Sturmian bounds for H₅⁴⁺ as a piece of the body-centred cubic lattice

Nuclei 1–5, each of charge 1, are fixed at (0,0,1), (1,1,0), (2,2,1), (3,3,2) and (4,2,1), in units of 3/√3. An electron in ℝ³, at distances r₁, …, r₅ from them, has H = −½Δ − 1/r₁ − … − 1/r₅ in atomic units. We enclose its ground energy E.

Bounds are rounded outwards (lower ones down, upper ones up), and the ratios Mv/v up for E's lower bound and down for its upper one. Gaps and percentages of −E come from the printed bounds.

The point group is C₁, and no two sites are equivalent. The table gives the distances Rᵢⱼ, the potential of the other charges Zⱼ, and ⟨H⟩ (rounded up) in each nucleus's own 1s orbital. Distances, overlaps and matrices are shown rounded, but used unrounded.
site | to 1 | to 2 | to 3 | to 4 | to 5 | Σ Zⱼ/Rᵢⱼ | 1s energy
1 | 0 | 3 | 4.90 | 7.55 | 7.75 | 0.799 | −1.29
2 | 3 | 0 | 3 | 6 | 5.74 | 1.01 | −1.50
3 | 4.90 | 3 | 0 | 3 | 3.46 | 1.16 | −1.65
4 | 7.55 | 6 | 3 | 0 | 3 | 0.966 | −1.45
5 | 7.75 | 5.74 | 3.46 | 3 | 0 | 0.925 | −1.42
Site 3 gives E ≤ −1.65, and merging all 5 units of charge gives E ≥ −12.5.

In the inner product of −½Δ + k²/2, k/rᵢ = Σₙ Pᵢₙ/n, where Pᵢₙ projects on the n² Sturmians of shell n about site i (hydrogen orbitals, all with exponent k). So H ≥ −k²/2 exactly when K = Σ ZᵢPᵢₙ/n is at most k (Birman–Schwinger). Past shell N, replacing 1/n by 1/(N+1) raises K and gives a lower bound on E, while replacing it by 0 gives an upper bound. As Σₙ Pᵢₙ = 1, either leaves a finite matrix.

For N = 1, K ≤ 2.5 + ½Σ ZᵢPᵢ₁, and that sum's nonzero eigenvalues are those of Mᵢⱼ = S(Rᵢⱼ)Zⱼ, with the overlap S(R) = (1+kR)e^(−kR). For a positive v, the top one lies between the least and greatest (Mv)ᵢ/vᵢ (Collatz–Wielandt). At k = 3.05, S(3) = 0.0011 and the rest are under 0.0005. With v = 1 the greatest ratio is 1.003. So K ≤ 2.5 + 1.003/2 ≤ 3.05, and E ≥ −4.65125.
For the upper bound, K ≥ Σ ZᵢPᵢ₁. At k = 1.22, S(3) = 0.120, S(3.46) = 0.076, S(4.90) = 0.018, S(5.74) = 0.0072, S(6) = 0.0055, S(7.55) = 0.0010 and S(7.75) = 0.00082. Here are M and a v:
M | 1 | 2 | 3 | 4 | 5 | v | Mv/v
1 | 1 | 0.120 | 0.018 | 0.001 | 0.001 | 2 | 1.287
2 | 0.120 | 1 | 0.120 | 0.006 | 0.007 | 4 | 1.222
3 | 0.018 | 0.120 | 1 | 0.120 | 0.076 | 5 | 1.260
4 | 0.001 | 0.006 | 0.120 | 1 | 0.120 | 4 | 1.275
5 | 0.001 | 0.007 | 0.076 | 0.120 | 1 | 4 | 1.222
So K reaches 1.222 ≥ 1.22, and E ≤ −0.7442.

More shells, with k tuned, give these bounds in interval arithmetic.
N | functions | tail 5/(N+1) | lower | upper | gap/(−E) | time
1 | 5 | 5/2 | −4.51 | −0.76 | 221% | 20 ms
2 | 25 | 5/3 | −2.75 | −0.99 | 104% | 20 ms
3 | 70 | 5/4 | −2.10 | −1.25 | 50% | 20 ms
4 | 150 | 1 | −1.87 | −1.43 | 26% | 50 ms
6 | 455 | 5/7 | −1.75 | −1.63 | 7.1% | 0.2 s
8 | 1020 | 5/9 | −1.722 | −1.682 | 2.4% | 1.0 s
10 | 1925 | 5/11 | −1.715 | −1.695 | 1.2% | 4.0 s
From N = 6 to 10 the gap falls like N^−3.5. The upper bound passes site 3's −1.65 by N = 8. An uncertified Ritz calculation in 251 Gaussians gives −1.707.

A cut only misprices the weight beyond it. Here, uncertified, are the N = 10 trial state's weights ⟨Pᵢₙ⟩ in percent, the Gaussians' ⟨1/rᵢ⟩ = −∂E/∂Zᵢ, and the same derivative of the N = 2 lower bound.
site | n=1 | 2 | 3 | 4 | 5 | 6 | 7 | 8 | n>8 | ⟨1/rᵢ⟩ | at N=2
1 | 0.4 | 1.2 | 4.5 | 11.4 | 18.9 | 22.4 | 18.7 | 10.0 | 12.5 | 0.206 | 0.830
2 | 7.4 | 10.1 | 18.4 | 26.0 | 20.2 | 8.7 | 3.5 | 1.6 | 4.1 | 0.369 | 1.02
3 | 51.6 | 26.4 | 12.1 | 6.1 | 2.0 | 0.4 | 0.5 | 0.2 | 0.7 | 0.837 | 1.30
4 | 8.9 | 14.0 | 23.7 | 25.1 | 14.4 | 6.1 | 2.6 | 1.6 | 3.6 | 0.413 | 1.18
5 | 5.0 | 9.5 | 20.4 | 27.7 | 19.5 | 8.3 | 3.3 | 1.8 | 4.5 | 0.349 | 1.00
So ⟨−½Δ⟩ ≈ −1.707 + 0.206 + 0.369 + 0.837 + 0.413 + 0.349 ≈ 0.47. Cutting only some sites from 6 shells to 2 drops the lower bound from −1.745 to −1.974 for {1} (14% of −E), −1.917 for {2} (10%), −1.906 for {5} (9.5%), −1.894 for {4} (8.8%) and −1.801 for {3} (3.3%).

Multiplying every length by t, at N = 6, with the nuclear repulsion U ≥ 2.428/t:
t | E | gap/(−E) | E + U at least
0.25 | [−4.520, −4.499] | 0.47% | 5.19
0.5 | [−2.840, −2.800] | 1.4% | 2.01
0.75 | [−2.129, −2.058] | 3.4% | 1.10
1 | [−1.75, −1.63] | 7.4% | 0.678
1.25 | [−1.52, −1.35] | 13% | 0.422
1.5 | [−1.39, −1.15] | 21% | 0.228
2 | [−1.27, −0.89] | 43% | −0.0560